Pairing of 28 active spin-½ fermions in an evenly spaced ladder of 10-fold levels: quasi-spin bounds

The model keeps seven levels at ε = 0, 1, 2, 3, 4, 5, 6 (in model units), with room for 5, 5, 5, 5, 5, 5, 5 time-reversed pairs. Of the 28 spin-½ fermions, one in level 2 and one in level 5 stay unpaired (seniority 2), and their fixed energy 5 is left out. With p_j pairs in level j, and S₊ = Σ S_j₊ creating a pair in any state,
H = 2 p₂ + 4 p₃ + 6 p₄ + 8 p₅ + 10 p₆ + 12 p₇ − G S₊S₋, G = 0.2.
Bound the lowest energy E in this sector.

Bounds are rounded outwards (lower ones down, upper ones up), and the terms that go into them to the safe side. Gaps come from the printed numbers, unless stated otherwise.

Blocking leaves Ω = 5, 4, 5, 5, 4, 5, 5 places for 13 pairs. The levels are quasi-spins 5/2, 2, 5/2, 5/2, 2, 5/2, 5/2, with S_j₊S_j₋ = p_j(Ω_j − p_j + 1). The Fermi sea p = (5, 4, 4, 0, 0, 0, 0) gives E ≤ 24 − 0.2·(5·1 + 4·1 + 4·2) = 20.6. The total quasi-spin is ≤ 33/2, so its Casimir gives S₊S₋ ≤ 13·21 = 273 and E ≥ 24 − 0.2·273 = −30.6. The state φ that attains 273 fills each level to 13/33, and has energy (13/33)·200 − 54.6 ≤ 24.19.

Schur complement. The state φ draws 13 of 33 places without replacement, so its energy variance is (13·20/32)·[1752/33 − (200/33)²] ≤ 132.925. Orthogonal to φ the quasi-spin is ≤ 31/2, so S₊S₋ ≤ 12·20 and H ≥ 24 − 0.2·240 = −24. With φ's energy rounded down, the lower root of (24.187 − E)(−24 − E) = 132.925 gives E ≥ −26.62.

Cauchy–Schwarz. With weights w = 0.17, 0.15, 0.17, 0.16, 0.12, 0.13, 0.1 of sum 1, S₊S₋ ≤ Σ S_j₊S_j₋/w_j, so H ≥ Σ f_j(p_j) with convex f_j:
f₁ = −(0.2/0.17) p(6 − p), increments −5.88, −3.53, −1.18, 1.18, 3.53
f₂ = 2 p − (0.2/0.15) p(5 − p), increments −3.33, −0.67, 2.00, 4.67
f₃ = 4 p − (0.2/0.17) p(6 − p), increments −1.88, 0.47, 2.82, 5.18, 7.53
f₄ = 6 p − (0.2/0.16) p(6 − p), increments −0.25, 2.25, 4.75, 7.25, 9.75
f₅ = 8 p − (0.2/0.12) p(5 − p), increments 1.33, 4.67, 8.00, 11.33
f₆ = 10 p − (0.2/0.13) p(6 − p), increments 2.31, 5.38, 8.46, 11.54, 14.62
f₇ = 12 p − (0.2/0.1) p(6 − p), increments 2.00, 6.00, 10.00, 14.00, 18.00
The 13 smallest increments end at 2.25 (next: 2.31) and give p = (4, 3, 2, 2, 1, 0, 1), so E ≥ −9.412 − 2 − 1.412 + 2 + 1.333 + 0 + 2 ≥ −7.50.

Two-level pieces. Write H as a sum of six pieces, each with one step of the spectrum and a share of G, so that E is at least the sum of their minima. With q pairs above level k, a piece is tridiagonal in q, for two quasi-spins that Perron–Frobenius makes maximal.
k | piece | quasi-spins | q | lowest ≥
1 | 2 q − 0.018 S₊S₋ | 5/2, 14 | 8 to 13 | 12.720
2 | 2 q − 0.048 S₊S₋ | 9/2, 12 | 4 to 13 | 1.585
3 | 2 q − 0.054 S₊S₋ | 7, 19/2 | 0 to 13 | −4.344
4 | 2 q − 0.048 S₊S₋ | 19/2, 7 | 0 to 13 | −6.627
5 | 2 q − 0.03 S₊S₋ | 23/2, 5 | 0 to 10 | −5.021
6 | 2 q − 0.002 S₊S₋ | 14, 5/2 | 0 to 5 | −0.419
Piece 1 has diagonal (12.886, 14.616, 16.418, 18.292, 20.238, 22.256) and off-diagonal −0.018·(30, √1520, √1782, √1632, √1040). Shifted by −12.720, its pivots are 0.166, 0.139, 0.164, 2.06, 7.26, 9.5 > 0.
Piece 6 has diagonal (−0.416, 1.582, 3.588, 5.602, 7.624, 9.654) and off-diagonal −0.002·(√1040, √1632, √1782, √1520, 30). Shifted by 0.419, its pivots are 0.00300, 0.614, 4.00, 6.02, 8.04, 10 > 0.
Summing all six, E ≥ −2.11.

Barta. No off-diagonal element of H is positive, so E is at least the least local energy Hψ/ψ of any ψ > 0. With the amplitude Π x_j^p_j on each placement of the 13 pairs, Hψ/ψ = Σ 2ε_j p_j − G[13 + (Σ p_j/x_j)(Σ (Ω_j − p_j) x_j)]. For x = 1, 0.935, 0.651, 0.424, 0.353, 0.295, 0.25, the five lowest of the 12,980 fillings p and the highest are
(0, 0, 0, 3, 0, 5, 5): 128 − 0.2·(13 + 44.025·14.255) ≥ −0.12
(0, 0, 0, 0, 3, 5, 5): 134 − 0.2·(13 + 45.448·14.468) ≥ −0.11
(0, 0, 0, 2, 1, 5, 5): 130 − 0.2·(13 + 44.499·14.326) ≥ −0.10
(0, 0, 0, 1, 2, 5, 5): 132 − 0.2·(13 + 44.974·14.397) ≥ −0.10
(0, 0, 0, 5, 0, 3, 5): 120 − 0.2·(13 + 41.962·13.997) ≥ −0.07
(0, 4, 4, 0, 0, 0, 5): 84 − 0.2·(13 + 30.423·10.658) ≥ 16.55
So E ≥ −0.12.

The projected BCS state (S₁₊ + 0.73 S₂₊ + 0.51 S₃₊ + 0.35 S₄₊ + 0.26 S₅₊ + 0.2 S₆₊ + 0.16 S₇₊)¹³|blocked⟩/13! has a squared norm of about 1.72, the t¹³ coefficient of (1 + t)⁵ (1 + 0.5329 t)⁴ (1 + 0.2601 t)⁵ (1 + 0.1225 t)⁵ (1 + 0.0676 t)⁴ (1 + 0.04 t)⁵ (1 + 0.0256 t)⁵. It has ⟨p⟩ ≈ 4.06, 2.77, 2.58, 1.64, 0.833, 0.666, 0.445 and, from unrounded values, Σ 2ε_j⟨p_j⟩ ≤ 44.364 and ⟨S₊S₋⟩ ≥ 194.4218, so E ≤ 44.364 − 0.2·194.4218 ≤ 5.480. Barta's least and greatest local energies Hψ/ψ for a converged ψ > 0 (12,980 components, 0.4 s) give 5.441 ≤ E ≤ 5.442, with ⟨p⟩ ≈ 4.07, 2.79, 2.60, 1.66, 0.808, 0.637, 0.425. That upper bound is a gain of 15.158 on the sea, of which this projected state misses 0.25%.

The column G = 0.2 gives the gap from each lower bound above to 5.442, as a share of that gain. The other two use their own gains, and retuned, unrounded bounds.
method | G = 0.05 | G = 0.2 | G = 0.8 | time
Casimir | 4180% | 238% | 32% | <1 ms
Schur | 4428% | 212% | 18% | <1 ms
Cauchy–Schwarz | 749% | 85% | 37% | 90 ms
two-level pieces | 634% | 50% | 2.1% | 0.2 s
Barta | 450% | 37% | 1.5% | 80 ms